Consistent marginals for the spin-½ XY dimerized J₁–J₂ chain

Each cell n ∈ ℤ has spins aₙ and bₙ of length ½ (ħ = 1), and

H = Σₙ [−aˣₙbˣₙ − 0.5 aʸₙbʸₙ − 1.5 bˣₙaˣₙ₊₁ − 0.75 (bʸₙaʸₙ₊₁ + aˣₙaˣₙ₊₁ + bˣₙbˣₙ₊₁) − 0.375 (aʸₙaʸₙ₊₁ + bʸₙbʸₙ₊₁)].

Bound the ground-state energy per cell, e, by requiring a cluster's density matrix to look translation invariant.

Gaps and percentages come from the printed, rounded numbers, unless stated otherwise.

On the consecutive sites a₁, b₁, a₂, b₂, a₃ (written a₁…a₃), sharing each term equally among its copies gives

K = −(1/2) (aˣ₁bˣ₁ + aˣ₂bˣ₂) − (1/4) (aʸ₁bʸ₁ + aʸ₂bʸ₂) − (3/4) (bˣ₁aˣ₂ + bˣ₂aˣ₃ + bˣ₁bˣ₂) − (3/8) (bʸ₁aʸ₂ + bʸ₂aʸ₃ + aˣ₁aˣ₂ + aˣ₂aˣ₃ + bʸ₁bʸ₂) − (3/16) (aʸ₁aʸ₂ + aʸ₂aʸ₃),

whose translates add up to H. The sectors of K begin at −1.04361 for even parity of the number of steps down from all spins up and −1.04361 for odd. So e ≥ −1.04361 (bounds are verified and rounded outwards). Averaged over translations, the true state has the same reduced density matrix (marginal) on a₁b₁a₂ and a₂b₂a₃, and minimizing ⟨K⟩ under that condition raises the bound to −1.03746. To see what matters, each row below requires one more operator to have the same mean on all its copies in the cluster. Each was picked for its gain and simplicity, from up to 13 tried at that step.

operator | copies' means in the previous optimal density matrix | e ≥ | part of the full gain so far | lost if only this row is dropped (from unrounded values)
aˣₙbˣₙ | 0.237, 0.230 | −1.04205 | 25% | 4%
bˣₙaˣₙ₊₁ | 0.237, 0.242 | −1.04054 | 50% | 5%
bᶻₙaᶻₙ₊₁ | −0.047, −0.054 | −1.04038 | 53% | under 0.1%
bʸₙaʸₙ₊₁ | 0.060, 0.057 | −1.03936 | 69% | 0.2%
aʸₙaʸₙ₊₁ | 0.026, 0.040 | −1.03897 | 75% | 7%
aᶻₙbᶻₙ | −0.029, −0.018 | −1.03873 | 79% | 19%
aʸₙbʸₙ | 0.033, 0.036 | −1.03766 | 97% | 17%

The multipliers of these conditions add terms that cancel between translates. Rounded, they give the certificate

K′ = −0.85 aˣ₁bˣ₁ − 0.15 aˣ₂bˣ₂ − 1.4 aʸ₁bʸ₁ + 0.9 aʸ₂bʸ₂ − 1.4 bˣ₁aˣ₂ − 0.1 bˣ₂aˣ₃ − 0.45 bʸ₁aʸ₂ − 0.3 bʸ₂aʸ₃ − 0.375 aˣ₁aˣ₂ − 0.375 aˣ₂aˣ₃ − 0.75 bˣ₁bˣ₂ − 0.375 aʸ₂aʸ₃ − 0.375 bʸ₁bʸ₂ − 1.15 aᶻ₁bᶻ₁ + 1.15 aᶻ₂bᶻ₂.

The multiplier of bᶻₙaᶻₙ₊₁ rounds to zero. The sectors of K′ begin at −1.03777 for even parity and −1.03777 for odd. So e ≥ −1.03777. The last row's −1.03766 uses the multipliers before rounding, and the full −1.03746 uses all the conditions, in separate certificates.

Matrix-product states of bond dimension χ give e ≤ −1.0277 (χ = 2) and −1.0288 (χ = 4 to 32). The best product state found has −1.0000, so the correlation energy is about 0.0288. The table's three lower bounds impose no condition, equal means for the terms of H, and equal marginals. The gap from the third to −1.0288 is given relative to the correlation energy.

best cluster tried of each length | states | no condition | terms of H | marginals | gap | time
a₁…b₂ | 16 | −1.081 | −1.081 | −1.081 | 181% | 0.03 s
a₁…a₃ | 32 | −1.04361 | −1.0405 | −1.03746 | 30% | 0.04 s
a₁…b₃ | 64 | −1.044 | −1.0370 | −1.0366 | 27% | 0.06 s
a₁…a₄ | 128 | −1.0375 | −1.0310 | −1.0305 | 5.9% | 0.2 s
a₁…b₄ | 256 | −1.0373 | −1.0306 | −1.0305 | 5.9% | 0.7 s

Hence −1.0305 ≤ e ≤ −1.0288. The lower bound comes from the marginals on a₁…b₄, by a separate certificate that is not printed. On a₁…b₄, operators outside H close 6% of the gap left at −1.0306.

uncertified mean (a selection) | optimum on 5 spins | on 8 | trial state
aˣₙbˣₙ | 0.235 | 0.238 | 0.240
aʸₙbʸₙ | 0.041 | 0.032 | 0.029
bˣₙaˣₙ₊₁ | 0.240 | 0.244 | 0.245
bʸₙaʸₙ₊₁ | 0.057 | 0.049 | 0.044
aˣₙaˣₙ₊₁ | 0.234 | 0.237 | 0.239
bˣₙbˣₙ₊₁ | 0.234 | 0.237 | 0.239
aʸₙaʸₙ₊₁ | 0.034 | 0.025 | 0.021
bʸₙbʸₙ₊₁ | 0.042 | 0.025 | 0.021

The optimum has entropy 1.00 bits on a₁…a₃ but 1.16 on a₁b₁a₂, a drop that no translation-invariant state can have. On a₁…b₄ the drop is 1.1 bits.

With coefficient g on O = aʸₙaʸₙ₊₁ + bʸₙbʸₙ₊₁, equal marginals within a₁…a₄ and freshly optimized trial states with χ ≤ 16 give:

g | e ≥ | e ≤ | product state | gap | ⟨O⟩ at the optimum | in the trial state
−0.1875 | −1.02335 | −1.02260 | −1.00000 | 3.3% | 0.028 | 0.025
−0.375 | −1.0305 | −1.0288 | −1.0000 | 5.9% | 0.049 | 0.042
−0.5625 | −1.0422 | −1.0384 | −1.0000 | 9.9% | 0.076 | 0.060
−0.75 | −1.0595 | −1.0516 | −1.0000 | 15% | 0.110 | 0.081
−1.125 | −1.119 | −1.091 | −1.000 | 31% | 0.213 | 0.138